Raising a lower bound a few Pauli strings at a time: three C–N σ bonds and one lone pair of trimethylamine with its C1–N, N–C3 and N–C4 bonds stretched to 2.25 Å

Trimethylamine (C₃H₉N, SMILES CN(C)C, with its heavy atoms numbered from the left), with its C1–N, N–C3 and N–C4 bonds stretched from 1.45 to 2.25 Å. We keep 8 electrons in 7 atom-centred combinations of RHF/6-31G orbitals, and freeze the other 26. They are 1 = s(N), 2 = p(N→C4), 3 = sp(C4→N), 4 = sp(C1→N), 5 = p(N→C1), 6 = p(N→C3), 7 = sp(C3→N).

We keep only the states in which each of the orbital pairs (2, 3), (4, 5) and (6, 7) holds one up and one down electron. Orbital 1 stays full. Each electron is then a qubit, which is 0 in the first orbital of its pair and 1 in the second. Qubits 1, 2 and 3 are the pairs' up electrons, and 4, 5 and 6 their down electrons. Leaving out states can only raise the energy, so a lower bound for these qubits is not one for the whole active space. In Pauli strings, with rounded coefficients in millihartree and without its constant or any very small terms, H is defined as the average of this sum and its image under the exchange of qubits 1 ↔ 4, 2 ↔ 5 and 3 ↔ 6:
−259 X1 − 79 Z1 − 259 X2 + 79 Z2 − 259 X3 − 79 Z3 + 2 X1X2 + 14 X1Z2 − 14 Z1X2 − 116 Z1Z2 + 2 X1X3 − 14 X1Z3 − 14 Z1X3 + 116 Z1Z3 + 8 X1X4 − 6 X1Z4 + 183 Z1Z4 + 4 X1X5 + 16 X1Z5 − 16 Z1X5 − 139 Z1Z5 + 4 X1X6 − 16 X1Z6 − 16 Z1X6 + 139 Z1Z6 + 2 X2X3 − 14 X2Z3 + 14 Z2X3 − 116 Z2Z3 + 8 X2X5 + 6 X2Z5 + 183 Z2Z5 + 4 X2X6 − 16 X2Z6 + 16 Z2X6 − 139 Z2Z6 + 8 X3X6 − 6 X3Z6 + 183 Z3Z6

E₀ is the lowest eigenvalue of this H. Its energy is linear in the moments, the expectation values of Pauli strings. As H is real, we can take the state to be real, so that strings with an odd number of Y's have moment zero. We also average the state over the exchange, so that a string and its image have the same moment. Minimizing ⟨H⟩ over all values of the moments that meet a chosen set of necessary conditions is a semidefinite program, and gives a lower bound (the moment or sum-of-squares hierarchy, or bootstrap).

The conditions that we impose are:
- Box bounds: every moment is within ±1.
- The square O†O has ⟨O†O⟩ ≥ 0 for every real combination O of the operators in a chosen basis, so that their moment matrix ⟨A†B⟩ is positive semidefinite. The basis can hold 1 and any string on one or two qubits, times i if it has an odd number of Y's. Products follow from X² = Y² = Z² = 1, XY = iZ, YZ = iX and ZX = iY. A moment enters the program when it first appears in H or in a condition, so a larger basis can bring new unknowns. So we test a candidate on the known part of its matrix, leaving out the operators whose products with it are new moments.

This H is small enough to diagonalize, so we do that first. To make a trial state, we take the main kets of the exact lowest state, and optimize and round their amplitudes. This trial state, which we don't normalize, gives an upper bound. Its kets give the qubits in order, with Z = 1 on 0 and Z = −1 on 1.
ψ = 50|101010⟩ + 50|010101⟩ + 33|111000⟩ + 33|011100⟩ + 33|001110⟩ + 33|110001⟩ + 33|100011⟩ + 33|000111⟩ + 27|010100⟩ + 27|100010⟩ + 27|001010⟩ + 27|111010⟩ + 27|010001⟩ + 27|010111⟩ + 22|110000⟩ + 22|011000⟩ + 22|000110⟩ + 22|011110⟩ + 22|000011⟩ + 22|110011⟩ + 17|101000⟩ + 17|101110⟩ + 17|000101⟩ + 17|110101⟩ + 17|011101⟩ + 17|101011⟩ + 14|100000⟩ + 14|001000⟩ + 14|000100⟩ + 14|110100⟩ + 14|001100⟩ + 14|111100⟩ + 14|100110⟩ + 14|111110⟩ + 14|000001⟩ + 14|100001⟩ + 14|011001⟩ + 14|111001⟩ + 14|001011⟩ + 14|111011⟩ + 14|100111⟩ + 14|110111⟩ + 14|001111⟩ + 14|011111⟩ + 13|010000⟩ + 13|000010⟩ + 13|110010⟩ + 13|011010⟩ + 13|010110⟩ + 13|010011⟩ + 9|000000⟩ + 9|110110⟩ + 9|011011⟩ + 6|100100⟩ + 6|010010⟩ + 6|001001⟩ + 6|111111⟩ + 4|101100⟩ + 4|101001⟩ + 4|100101⟩ + 4|001101⟩ + 4|111101⟩ + 4|101111⟩
Its energy is U ≈ −946.681. By the gap we mean U minus the lower bound, and by a gain or loss a rise or fall of the lower bound. We also use E₀ to judge our progress and decide when to stop.

We start with these operators in the basis:
Basis: 1
The bound is then −2568.

At each step we look for single operators or small groups that would rule out the current minimizer, and shortlist them, mainly by cheap estimates that use ψ. We try each candidate by solving again, and keep the one that raises the bound most per operator. Those that we show or work through are picked afterwards: the winner, and a sample that favours large gains and violations. Choices are made before rounding, and ties or very near ties are broken arbitrarily. Gains, losses and computed bounds follow from the rounded gaps, so a very small gain or loss shows as zero. Moments, matrix entries, weights and other diagnostics are each rounded from unrounded values, so they can disagree in the last digits, or show as zero when small. Numbers are computed in floating point unless they are called proved. Proved bounds are rounded outwards, and the windows between them come from the printed numbers. By the minimizer we mean the optimal moments, taken near their analytic centre if they aren't unique.

The dual solution is a certificate: it writes ⟨H⟩ as the bound plus nonnegative terms, such as weighted squares. A term's slack is its value in ψ, so the slacks add up to the gap and show where the bound, or ψ, falls short. In a tight certificate, an operator's square can therefore have a large weight only if the operator nearly annihilates ψ. A certificate's split into squares isn't unique, so squares that we quote in different places can come from different splits. In tables, O combines the new operators, and perhaps some already in the basis, so that its square has a negative average at the minimizer.

Step 1. The gap is 1621. We try 12 candidates, and show 10.
Terms with most slack, taking at most one from each block: 116(1 − ⟨Z1Z2⟩) has 130; 116(1 + ⟨Z1Z3⟩) has 130; 116(1 − ⟨Z2Z3⟩) has 130.
add | O | ⟨O†O⟩ | in ψ | gain
X3, X1X3, X3X6 | X3 − X1X3 − X3X6 − 1 | −8.0 | 3.7 | 28
X5, X2X5, X3X5 | X5 − X2X5 − X3X5 − 1 | −8.0 | 3.7 | 28
X6, X1X6, X2X6 | X6 − X1X6 − X2X6 − 1 | −8.0 | 3.2 | 20
Z1Z2, Z2Z3 | Z1Z2 + Z2Z3 − 1 | −3.0 | 3.7 | 174
Z1Z3, Z3Z6 | Z1Z3 + Z3Z6 + 1 | −3.0 | 1.9 | 208
Z1Z4, Z3Z4 | Z1Z4 + Z3Z4 + 1 | −3.0 | 1.9 | 208
Z2Z3, Z3Z5 | Z2Z3 + Z3Z5 − 1 | −3.0 | 1.9 | 208
Z3Z5, Z5Z6 | Z3Z5 + Z5Z6 − 1 | −3.0 | 1.9 | 208
Z3Z6, Z5Z6 | Z3Z6 − Z5Z6 + 1 | −3.0 | 1.9 | 208
Z4Z5, Z5Z6 | Z4Z5 + Z5Z6 − 1 | −3.0 | 3.7 | 174
We keep Z1Z3 and Z3Z6. The new certificate has Z1Z3 in the square of Z3Z6 + 0.63 Z1Z3 + 0.83, with weight 110.

Step 2. The gap is 1413. We try 29 candidates, and show 6.
The minimizer has ⟨Z2⟩ = −1 (−0.08 in ψ), ⟨Z2Z3⟩ = 1 (−0.12 in ψ), ⟨Z3⟩ = 1 (0.08 in ψ), ⟨Z2Z5⟩ = −1 and ⟨Z2Z6⟩ = 1. For O = Z3 + Z2Z3 + Z3Z5 − 1,
⟨O†O⟩ = 4 + 4⟨Z2⟩ − 2⟨Z3⟩ + 2⟨Z2Z5⟩ − 2⟨Z2Z3⟩ − 2⟨Z2Z6⟩ = 4.00 − 4.00 − 2.00 − 2.00 − 2.00 − 2.00 = −8.00, against 2.4 in ψ.
Adding Z3, Z2Z3 and Z3Z5 would constrain ⟨Z1Z2⟩, ⟨Z2Z3⟩, ⟨Z1Z5⟩, ⟨Z2Z6⟩ and 4 more, whose box-bound terms have slack 130 + 130 + 117 + 117 + 304 = 798. They gain 655, and separately they gain 103, 299 and 256.
Other candidates:
add | O | ⟨O†O⟩ | in ψ | gain
Z3, Z3Z4, Z3Z5 | Z3 − Z1Z3 − Z3Z4 + Z3Z5 | −8.0 | 2.4 | 655
Z1Z6 | Z1Z3 + Z1Z6 + Z3Z6 + 1 | −1.7 | 1.8 | 24
Z2Z3 | Z2Z3 − 0.9 Z3Z6 − 0.9 | −2.2 | 1.7 | 299
Z3Z4 | Z1Z3 + Z3Z4 + 0.8 Z3Z6 + 0.8 | −1.8 | 1.4 | 24
Z3Z5 | Z3Z5 − 0.9 Z3Z6 − 0.9 | −2.2 | 1.7 | 256
We keep Z2Z3. The new certificate has Z2Z3 in the square of Z3Z6 + 0.83 Z1Z3 − 0.83 Z2Z3 + 0.83, with weight 83.

Step 3. The gap is 1114. We try 29 candidates, and show 8.
(a) The minimizer has ⟨Z1Z2⟩ = 0.98 (−0.12 in ψ), ⟨Z1Z5⟩ = 1 (0.16 in ψ) and ⟨Z2Z5⟩ = −1 (−0.52 in ψ). For O = Z1Z3 − Z2Z3 − Z3Z5,
⟨O†O⟩ = 3 − 2⟨Z1Z2⟩ − 2⟨Z1Z5⟩ + 2⟨Z2Z5⟩ = 3.00 − 1.96 − 2.00 − 2.00 = −2.96, against 1.9 in ψ.
Adding Z3Z5 would constrain ⟨Z1Z5⟩ and ⟨Z2Z5⟩, whose box-bound terms have slack 117 + 87 = 204. It gains 163.
(b) The minimizer has ⟨Z3⟩ = 1 (0.08 in ψ) and ⟨Z3Z6⟩ = −1. For O = Z3 − Z3Z6 − 1,
⟨O†O⟩ = 3 − 4⟨Z3⟩ + 2⟨Z3Z6⟩ = 3.00 − 4.00 − 2.00 = −3.00, against 1.6 in ψ.
Adding Z3 would constrain ⟨Z1⟩, ⟨Z2⟩ and ⟨Z3⟩, whose box-bound terms have slack 72 + 72 + 72 = 216. It gains 185.
Gains from other candidates: Z3, X1Z3 and Z3Z5 → 445; Z3, Z3Z5 and Z3X6 → 402; iY1Z3 → 69; X2Z6 → 27; Z3X4 → 40; Z3X6 → 36.
We keep Z3.

Step 4. The gap is 929. We try 30 candidates, and show 8.
Terms with most slack: the square of Z3Z6 + 0.78 Z1Z3 − 0.78 Z2Z3 + 0.85 + … with weight 94 has 183; 139(1 − ⟨Z1Z5⟩) has 117.
The off-diagonal moments that lower the minimizer's energy most, relative to ψ, are ⟨X1⟩ = 1 (0.82 in ψ; coefficient −259 in ⟨H⟩, counting every term with this moment), ⟨X2⟩ = 1 (0.82 in ψ; coefficient −259 in ⟨H⟩) and ⟨X3⟩ = 1 (0.82 in ψ; coefficient −259 in ⟨H⟩).
The minimizer has ⟨X1X5⟩ = −1 (0.69 in ψ; coefficient 4 in ⟨H⟩), ⟨X1Z2⟩ = −1 (−0.06 in ψ; coefficient 14 in ⟨H⟩), ⟨X1Z5⟩ = −1 (−0.09 in ψ; coefficient 16 in ⟨H⟩), ⟨X2Z5⟩ = −1 and ⟨Z2Z5⟩ = −1. For O = X1Z3 + Z2Z3 + 0.8 Z3X5 + 0.8 Z3Z5,
⟨O†O⟩ = 3.28 + 2⟨X1Z2⟩ + 1.6⟨X1X5⟩ + 1.6⟨X1Z5⟩ + 1.6⟨X2Z5⟩ + 1.6⟨Z2Z5⟩ = 3.28 − 2.00 − 1.60 − 1.60 − 1.60 − 1.60 = −5.12, against 3.0 in ψ.
Adding X1Z3, Z3X5 and Z3Z5 would constrain ⟨Z1Z5⟩, ⟨Z2Z5⟩, ⟨X1⟩, ⟨X2⟩ and 9 more, whose box-bound terms have slack 117 + 87 + 48 + 48 + 110 = 410. They gain 314, and separately they gain 52, 47 and 171.
Other candidates:
add | O | ⟨O†O⟩ | in ψ | gain
iY3 | iY3 + 0.9 Z2Z3 − 0.9 Z3Z6 | −1.9 | 2.0 | 34
Z1Z4 | Z1Z4 + 0.7 Z1Z3 + 1 | −0.91 | 1.4 | 12
Z3X4 | Z3X4 − 0.8 Z3 − 0.8 Z3Z6 − 0.8 | −3.8 | 0.93 | 47
Z3Z4 | Z3 − Z1Z3 − Z3Z4 | −2.7 | 1.6 | 171
Z3X5 | Z3X5 − 0.8 Z3 − 0.8 Z3Z6 − 0.8 | −3.8 | 0.93 | 47
Z3Z5 | Z3 − Z1Z3 + Z3Z5 | −2.7 | 2.4 | 171
iZ3Y6 | Z3Z6 − 0.8 iZ3Y6 + 0.6 Z3 + 0.6 | −0.78 | 0.59 | 124
We keep Z3Z4.

Step 5. The gap is 758. We try 29 candidates, and show 11.
(a) The minimizer has ⟨X2Z3⟩ = 1 (0.06 in ψ; coefficient −14 in ⟨H⟩), ⟨Z1X5⟩ = 1 (0.09 in ψ; coefficient −16 in ⟨H⟩) and ⟨Z1Z6⟩ = −0.95 (−0.16 in ψ). For O = X2Z3 − Z3Z4 − 1,
⟨O†O⟩ = 3 − 2⟨Z1X5⟩ − 2⟨X2Z3⟩ + 2⟨Z1Z6⟩ = 3.00 − 2.00 − 2.00 − 1.90 = −2.90, against 2.4 in ψ.
Adding X2Z3 would constrain ⟨X2⟩, ⟨Z1X5⟩, ⟨X2Z6⟩, ⟨Z1X2⟩ and ⟨X2Z3⟩, whose box-bound terms have slack 48 + 15 + 15 + 13 + 13 = 104. It gains 89.
(b) The minimizer has ⟨Z1Z3⟩ = 1 (0.12 in ψ) and ⟨X1⟩ = 1. For O = Z3Z4 − 0.7 iZ3Y4 − 0.7 Z3Z6,
⟨O†O⟩ = 1.98 − 1.4⟨X1⟩ − 1.4⟨Z1Z3⟩ = 1.98 − 1.40 − 1.40 = −0.82, against 0.67 in ψ.
Adding iZ3Y4 would constrain ⟨X1⟩, whose box-bound term has slack 48. It gains 142.
Gains from other candidates: X3 → 130; iY1Z3 → 130; iY3Z4 → 42; Z3X4 → 46; Z3X5 → 69; Z3Z5 → 62; Z3X6 → 46; iZ3Y6 → 142; X5Z6 → 24.
We keep iZ3Y4. The new certificate has iZ3Y4 in the square of Z3Z4 − 0.82 iZ3Y4 + 0.58 Z1Z3 − 0.44 Z2Z3 + …, with weight 158, and its cross terms with iZ3Y4 supply all of the coefficient −259 of ⟨X1⟩ in ⟨H⟩.

Step 6. The gap is 616. We try 29 candidates, and show 11.
(a) The minimizer has ⟨Z3Z6⟩ = −0.95 (−0.52 in ψ) and ⟨X3⟩ = 1 (0.82 in ψ; coefficient −259 in ⟨H⟩). For O = iY4Z6 + 0.7 iZ3Y4 + 0.7 Y4Y6,
⟨O†O⟩ = 1.98 + 1.4⟨Z3Z6⟩ − 1.4⟨X3⟩ = 1.98 − 1.33 − 1.40 = −0.75, against 0.10 in ψ.
Adding Y4Y6 and iY4Z6 would bring in 5 new moments, and constrain ⟨X3⟩, whose box-bound term has slack 48. They gain 69, though neither helps alone.
(b) The minimizer has ⟨X2Z3⟩ = 1 (0.06 in ψ; coefficient −14 in ⟨H⟩) and ⟨X2Z6⟩ = 1 (0.09 in ψ; coefficient −16 in ⟨H⟩). For O = X2Z3 − Z3Z6 − 1,
⟨O†O⟩ = 3 − 2⟨X2Z6⟩ − 2⟨X2Z3⟩ + 2⟨Z3Z6⟩ = 3.00 − 2.00 − 2.00 − 1.90 = −2.90, against 1.7 in ψ.
Adding X2Z3 would constrain ⟨X2⟩, ⟨Z1X5⟩, ⟨X2Z6⟩, ⟨Z1X2⟩ and ⟨X2Z3⟩, whose box-bound terms have slack 48 + 15 + 15 + 13 + 13 = 104. It gains 87.
Gains from other candidates: X3 → 106; iY3 → 45; Z4 → 13; X5 → 18; X1Z3 → 43; iY3Z4 → 29; Z3X5 → 68; iY3Z6 → 80; iZ3Y6 → 126.
We keep iZ3Y6.

Step 7. The gap is 490. We try 29 candidates, and show 9.
Off the diagonal, the energy is lowered most by ⟨X2⟩ = 1 (0.82 in ψ; coefficient −259 in ⟨H⟩), ⟨X1X4⟩ = −1 (0.94 in ψ; coefficient 8 in ⟨H⟩), ⟨X2X5⟩ = −1 (0.94 in ψ; coefficient 8 in ⟨H⟩) and ⟨X3X6⟩ = −1 (0.94 in ψ; coefficient 8 in ⟨H⟩).
add | O | ⟨O†O⟩ | in ψ | gain
X3 | X3 + Z2Z3 + 0.6 Z3 − 0.4 Z3Z6 − 1.3 | −0.33 | 1.5 | 3
iY3, X2Z3 | iY3 + X2Z3 − 0.9 Z1Z3 − 0.9 Z3Z4 | −6.3 | 3.6 | 132
iY3, Z3X5 | iY3 + Z3X5 − 0.9 Z1Z3 − 0.9 Z3Z4 | −6.3 | 3.6 | 117
iY4 | Z3Z4 − 0.8 iY4 − 0.7 iZ3Y4 | −0.85 | 0.94 | 17
Z4 | iZ3Y4 − 0.8 Z4 − 0.7 Z3Z4 | −0.85 | 0.94 | 10
X1Z6 | X1Z6 − 0.8 Z3Z6 − 0.8 | −1.5 | 1.4 | 13
X2Z3 | X2Z3 − 0.7 Z3Z6 − 0.6 Z3 − 0.7 | −2.4 | 0.78 | 84
Z3X5 | Z3X5 − 0.7 Z3Z6 + 0.6 Z2Z3 − 0.8 | −2.6 | 1.5 | 68
Z3Z5 | Z3 + Z2Z3 + Z3Z5 | −2.7 | 1.6 | 96
We keep Z3Z5.

Step 8. The gap is 394. We try 30 candidates, and show 9.
Terms with most slack: the square of Z2Z3 + 0.92 Z3Z5 − 0.25 Z3Z4 − 0.25 Z3Z6 + … with weight 99 has 77; 259(1 − ⟨X2⟩) has 48; 8.0(1 + ⟨X1X4⟩) has 16.
(a) The minimizer has ⟨X1Z3⟩ = 1 (0.06 in ψ; coefficient −14 in ⟨H⟩), ⟨X1Z6⟩ = 1 (0.09 in ψ; coefficient −16 in ⟨H⟩) and ⟨Z3Z6⟩ = −0.60. For O = X4Z6 − 0.9 Z3Z6 − 0.9,
⟨O†O⟩ = 2.62 − 1.8⟨X1Z6⟩ − 1.8⟨X1Z3⟩ + 1.62⟨Z3Z6⟩ = 2.62 − 1.80 − 1.80 − 0.97 = −1.95, against 1.5 in ψ.
Adding X4Z6 would bring in 6 new moments, and constrain ⟨X1Z6⟩ and ⟨X1Z3⟩, whose box-bound terms have slack 15 + 13 = 28. It gains 16.
(b) The minimizer has ⟨Z2Z5⟩ = −0.99 (−0.52 in ψ) and ⟨X2⟩ = 1 (0.82 in ψ; coefficient −259 in ⟨H⟩). For O = Z2Z3 − 0.7 iY2Z3 + 0.7 Z3Z5,
⟨O†O⟩ = 1.98 − 1.4⟨X2⟩ + 1.4⟨Z2Z5⟩ = 1.98 − 1.40 − 1.39 = −0.81, against 0.10 in ψ.
Adding iY2Z3 would bring in the new moments ⟨Y1Y5⟩ and ⟨Y2Y6⟩, and constrain ⟨X2⟩, whose box-bound term has slack 48. It gains 124.
Gains from other candidates: iY3 → 58; X1Z3 → 58; iY3Z4 → 11; Z3X5 → 61; iZ3Y5 → 124; iY3Z6 → 18; X4Z5 → 13.
We keep iY2Z3.

Step 9. The gap is 269.7. We try 29 candidates, and show 6.
Terms with most slack: 8.0(1 + ⟨X1X4⟩) has 16; 8.0(1 + ⟨X2X5⟩) has 16.
Off the diagonal, the energy is lowered most by ⟨X1X4⟩ = −1 (0.94 in ψ; coefficient 8 in ⟨H⟩), ⟨X2X5⟩ = −1 (0.94 in ψ; coefficient 8 in ⟨H⟩) and ⟨X3X6⟩ = −1 (0.94 in ψ; coefficient 8 in ⟨H⟩).
add | O | ⟨O†O⟩ | in ψ | gain
iY3 | iY3 − 0.9 Z1Z3 − 0.9 Z3Z4 | −1.9 | 1.5 | 56.5
iY3, X1Z3 | iY3 + X1Z3 + 0.9 Z2Z3 + 0.9 Z3Z5 | −6.5 | 3.6 | 116.2
iY3, Z3X4, Z3X5 | iY3 − Z1Z3 + Z3X4 + Z3X5 | −8.0 | 7.5 | 185.2
iY3Z4 | iY3Z4 + iZ3Y4 − 0.9 Z3Z4 | −2.1 | 1.2 | 11.9
Z3X4 | Z3X4 − 0.9 Z3Z6 − 0.9 | −1.9 | 1.5 | 56.9
Z3X5 | Z3X5 − 0.9 Z3Z6 − 0.9 | −1.9 | 1.5 | 55.9
We keep iY3, Z3X4 and Z3X5.

Step 10. The gap is 84.5. We try 29 candidates, and show 8.
Terms with most slack: 8.0(1 + ⟨X1X4⟩) has 16; 8.0(1 + ⟨X2X5⟩) has 16.
(a) The minimizer has ⟨X2X3⟩ = −1 (0.67 in ψ; coefficient 2 in ⟨H⟩), ⟨X2⟩ = 0.80 and ⟨X3⟩ = 0.81. For O = iY3 + X2Z3 − 0.9 Z3,
⟨O†O⟩ = 2.81 + 2⟨X2X3⟩ − 1.8⟨X3⟩ − 1.8⟨X2⟩ = 2.81 − 2.00 − 1.46 − 1.44 = −2.09, against 1.2 in ψ.
Adding X2Z3 would constrain ⟨X2X5⟩, ⟨X1X5⟩ and ⟨X2X3⟩, whose box-bound terms have slack 16 + 7 + 3 = 26. It gains 25.0.
(b) The minimizer has ⟨X1Z6⟩ = 0.58 (0.09 in ψ; coefficient −16 in ⟨H⟩), ⟨X1⟩ = 0.80 and ⟨Z3⟩ = 0.11. For O = Z3 − X4 − Z3X4 + 1,
⟨O†O⟩ = 4 − 4⟨X1Z6⟩ − 4⟨X1⟩ + 4⟨Z3⟩ = 4.00 − 2.32 − 3.20 + 0.44 = −1.08, against 0.72 in ψ.
Adding X4 would bring in 5 new moments. It gains 1.2.
Gains from other candidates: X1Z3 → 23.9; X1Z3, X2Z3 and Z3X6 → 55.9; X1X4 → 2.2; X3X5 → 2.7; iY3Z5 → 0.9; Z3X6 → 21.1.
We keep X2Z3.

Step 11. The gap is 59.5. We try 30 candidates, and show 10.
Terms with most slack: 8.0(1 + ⟨X1X4⟩) has 16; 8.0(1 + ⟨X3X6⟩) has 16; the square of Z3 − 0.36 iY3 − 0.31 Z3X4 − 0.3 Z3X5 + … with weight 25 has 8.
(a) The minimizer has ⟨X3X6⟩ = −1 (0.94 in ψ; coefficient 8 in ⟨H⟩) and ⟨X3⟩ = 0.79. For O = iY3 + Z3X6 − 0.9 Z3,
⟨O†O⟩ = 2.81 + 2⟨X3X6⟩ − 3.6⟨X3⟩ = 2.81 − 2.00 − 2.84 = −2.03, against 1.8 in ψ.
Adding Z3X6 would constrain ⟨X3X6⟩ and ⟨X1X3⟩, whose box-bound terms have slack 16 + 3 = 19. It gains 17.5.
(b) The minimizer has ⟨X2X5⟩ = 0.21 (0.94 in ψ; coefficient 8 in ⟨H⟩), ⟨Z2X6⟩ = −0.53 (−0.09 in ψ; coefficient 16 in ⟨H⟩) and ⟨X2⟩ = 0.777. For O = Z3 − 0.8 Z3X5 − 0.6 X2Z3 − 0.4 Y3Y5,
⟨O†O⟩ = 2.16 − 2.8⟨X2⟩ + 0.96⟨X2X5⟩ + 0.64⟨Z2X6⟩ = 2.160 − 2.176 + 0.202 − 0.339 = −0.153, against 0.72 in ψ.
Adding Y3Y5 would bring in the new moments ⟨Y1Y2X6⟩, ⟨Y2X3Y5⟩ and ⟨Y2Y3X6⟩. It gains 1.5.
Gains from other candidates: X3 → 4.2; X4 → 1.1; X1X3 → 1.9; iX1Y3 → 2.7; X1Z3 → 16.9; X1X4 → 1.9; iY3Z6 → 14.9; X4X6 → 1.1.
We keep Z3X6. The new certificate has Z3X6 in the square of Z3 + 0.9 Z3Z6 − 0.85 Z2Z3 − 0.77 Z3X6 − 0.67 iY3 + …, with weight 7.8, and its cross terms with Z3X6 supply all of the coefficient 8 of ⟨X3X6⟩ in ⟨H⟩.

Step 12. The gap is 42.0. We try 29 candidates, and show 9.
Terms with most slack: 8.0(1 + ⟨X1X4⟩) has 16; the square of Z3 + 0.62 Z2Z3 − 0.59 Z3Z6 − 0.37 iY2Z3 + … with weight 36 has 8.
(a) The minimizer has ⟨X1Z6⟩ = 0.50 (0.09 in ψ; coefficient −16 in ⟨H⟩), ⟨X1X2⟩ = 0.67 and ⟨X2Z6⟩ = 0.06. For O = Z3X4 − Z3X5 + X4X5 − 1,
⟨O†O⟩ = 4 − 4⟨X1X2⟩ + 4⟨X2Z6⟩ − 4⟨X1Z6⟩ = 4.00 − 2.68 + 0.24 − 2.00 = −0.44, against 1.3 in ψ.
Adding X4X5 would bring in 7 new moments. It gains 0.8.
(b) The minimizer has ⟨X1X4⟩ = −1 (0.94 in ψ; coefficient 8 in ⟨H⟩) and ⟨X1⟩ = 0.78. For O = X1 + X4 − 0.9 X1X4,
⟨O†O⟩ = 2.81 + 2⟨X1X4⟩ − 3.6⟨X1⟩ = 2.81 − 2.00 − 2.81 = −2.00, against 1.8 in ψ.
Adding X1, X4 and X1X4 would bring in 20 new moments. They gain 13.4, and separately they gain 0.0, 0.7 and 1.0.
Gains from other candidates: X1 and X1X4 → 11.6; X3 → 2.6; X4 → 0.7; X1Z3 → 13.4; X3Z6 → 2.8; iY3Z6 → 5.5; X4Z5 → 1.2.
We keep X1Z3.

If a square averages to −v at the minimizer, forcing it up to zero should raise the bound by about kv²/2, where k is its stiffness. A new operator often gains more than that, since it allows other squares too. One extra solve gives the stiffness of every square: 1/k = gᵀ(∇²Φ)⁻¹g, where g is the gradient of that average with respect to the independent moments, and Φ = −μ Σ log det is the interior-point solver's barrier, summed over the blocks and scalar inequalities, at the central path's point with μ = gap/200. These estimates can be a poor guide, so we leave them out at steps where box bounds account for much of the gap, and out of a step's table, or its set of worked examples, if that has an estimate far above the gap.

Step 13. The gap is 28.63. We try 29 candidates, and show 8.
Terms with most slack: the square of Z3 − 0.63 Z3Z4 − 0.63 Z3Z6 + 0.62 Z2Z3 + … with weight 43 has 8.
Off the diagonal, the energy is lowered most by ⟨X1X4⟩ = 0.15 (0.94 in ψ; coefficient 8 in ⟨H⟩), ⟨X2X5⟩ = 0.15 (0.94 in ψ; coefficient 8 in ⟨H⟩) and ⟨X3X6⟩ = 0.15 (0.94 in ψ; coefficient 8 in ⟨H⟩).
add | lowest eigenvector of the enlarged matrix | eigenvalue −v | eigenvector's square in ψ | k | kv²/2 | gain
iY1, Z1X3 | 0.5 iY1 − 0.5 Z1X3 − 0.5 iY3 + 0.5 X1Z3 + … | −0.31 | 0.15 | 22 | 1.1 | 1.97
X3, X3X5 | 0.6 X3 − 0.4 X3X5 − 0.3 Z3Z6 − 0.6 + … | −0.13 | 0.070 | 120 | 1.0 | 1.30
Z6 | 0.7 Z3 − 0.4 iY3 − 0.4 Z3X6 + 0.4 Z6 + … | −0.19 | 0.053 | 1500 | 27 | 6.85
iY3X4 | 0.5 Z3 − 0.5 Z3X4 − 0.5 iY3 + 0.5 iY3X4 + … | −0.36 | 0.056 | 24 | 1.6 | 1.02
Y3Y4 | 0.6 iZ3Y4 − 0.6 Z3Z4 + 0.4 Y3Y4 − 0.3 Z1Z3 + … | −0.11 | 0.082 | 130 | 0.79 | 1.08
iY3Z4 | 0.7 Z3Z4 − 0.4 iY3Z4 − 0.4 iZ3Y4 − 0.3 Z3 + … | −0.054 | 0.14 | 97 | 0.14 | 0.31
iY3X6 | 0.5 iY3 − 0.5 Z3 − 0.5 iY3X6 + 0.5 Z3X6 | −0.36 | 0.31 | 270 | 17 | 3.08
iY3Z6 | 0.7 Z3Z6 − 0.4 iZ3Y6 − 0.4 iY3Z6 + 0.4 + … | −0.18 | 0.059 | 1500 | 24 | 6.15
We keep Z6.

Step 14. The gap is 21.78. We try 29 candidates, and show 6.
add | eigenvector | −v | in ψ | k | kv²/2 | gain
X1X6 | 0.6 Z3Z6 − 0.6 iZ3Y6 + 0.2 X1X6 + 0.3 + … | −0.022 | 0.027 | 470 | 0.11 | 0.37
iY1Z6 | 0.7 Z3Z6 − 0.5 iZ3Y6 + 0.09 iY1Z6 + 0.4 + … | −0.0056 | 0.010 | 29000 | 0.45 | 0.94
iY2Z6 | 0.7 Z3Z6 − 0.5 iZ3Y6 − 0.09 iY2Z6 + 0.4 + … | −0.0056 | 0.011 | 22000 | 0.34 | 1.05
X3Z4 | 0.7 iY3 − 0.6 Z3X6 + 0.2 Z3X5 − 0.2 X3Z4 + … | −0.033 | 0.056 | 52 | 0.03 | 0.12
iY3X4 | 0.5 Z3 − 0.5 iY3 + 0.5 iY3X4 − 0.5 Z3X4 + … | −0.15 | 0.049 | 48 | 0.54 | 0.46
Z5X6 | 0.7 Z3X6 − 0.5 Z3X5 − 0.4 iY3 − 0.2 Z5X6 + … | −0.040 | 0.10 | 63 | 0.05 | 0.11
We keep iY2Z6.

Steps 15 to 19, showing only what we keep:
step | gap | add | O | ⟨O†O⟩ | in ψ | gain
15 | 20.73 | iY5 | iY3 − Z3X6 + 0.9 Z3X5 − 0.7 Z3 + 0.4 iY5 | −0.10 | 0.36 | 0.73
16 | 20.00 | X1, X4, Z1Z4 | X1 + X4 − 0.9 Z1Z4 − 1.8 | −1.0 | 0.36 | 6.11
17 | 13.89 | Z4 | Z1Z4 − 0.9 X4 − 0.7 X1 − 0.3 Z4 + 0.1 iZ3Y4 + 1.8 | −0.052 | 0.14 | 0.60
18 | 13.29 | Z5, iX2Y5, Z2X5 | iY5 − 0.6 Z5 − 0.6 iX2Y5 − 0.5 Z2X5 | −0.30 | 0.17 | 4.28
19 | 9.01 | Z1 | Z1Z4 − 0.7 X1 − 0.7 X4 − 0.4 Z1 − 0.4 Z4 + 1.7 | −0.11 | 0.089 | 1.01

At steps 14 and 17 we also tried adding many operators at once and pruning them, but got no better small group. With 26 operators added, the bound is −954.68 and the gap is 8.00. We stop here to keep the program small.

Putting every allowed operator into the basis would leave a gap of 0.322.

The sum-of-squares certificate for the conditions that we chose, rounded to rational numbers and verified in exact arithmetic, proves E₀ ≥ −954.69. These are some of its main squares:
weight | operator | slack
139 | Z3Z6 − 0.78 iZ3Y6 − 0.37 Z2Z3 + 0.55 + … | 1.2
122 | Z3Z4 − 0.81 iZ3Y4 + 0.53 Z1Z3 − 0.35 Z2Z3 + … | 1.5
102 | Z2Z3 − 0.86 iY2Z3 + 0.56 Z3Z5 − 0.16 iZ3Y4 + … | 2.4
32 | Z3 + 0.43 Z6 − 0.41 iY3 − 0.27 Z3X6 + … | 0.8
29 | iY5 − 0.56 Z2X5 − 0.52 Z5 − 0.34 iX2Y5 + … | 0.5
10 | Z1Z4 − 0.85 X4 − 0.63 X1 + 1.78 + … | 0.7

With the trial state, we have proved −954.69 ≤ E₀ ≤ −946.68, a window of 8.01. Our earlier diagonalization gave E₀ ≈ −947.00, so the lower bound is off by 7.69 and the upper by 0.32.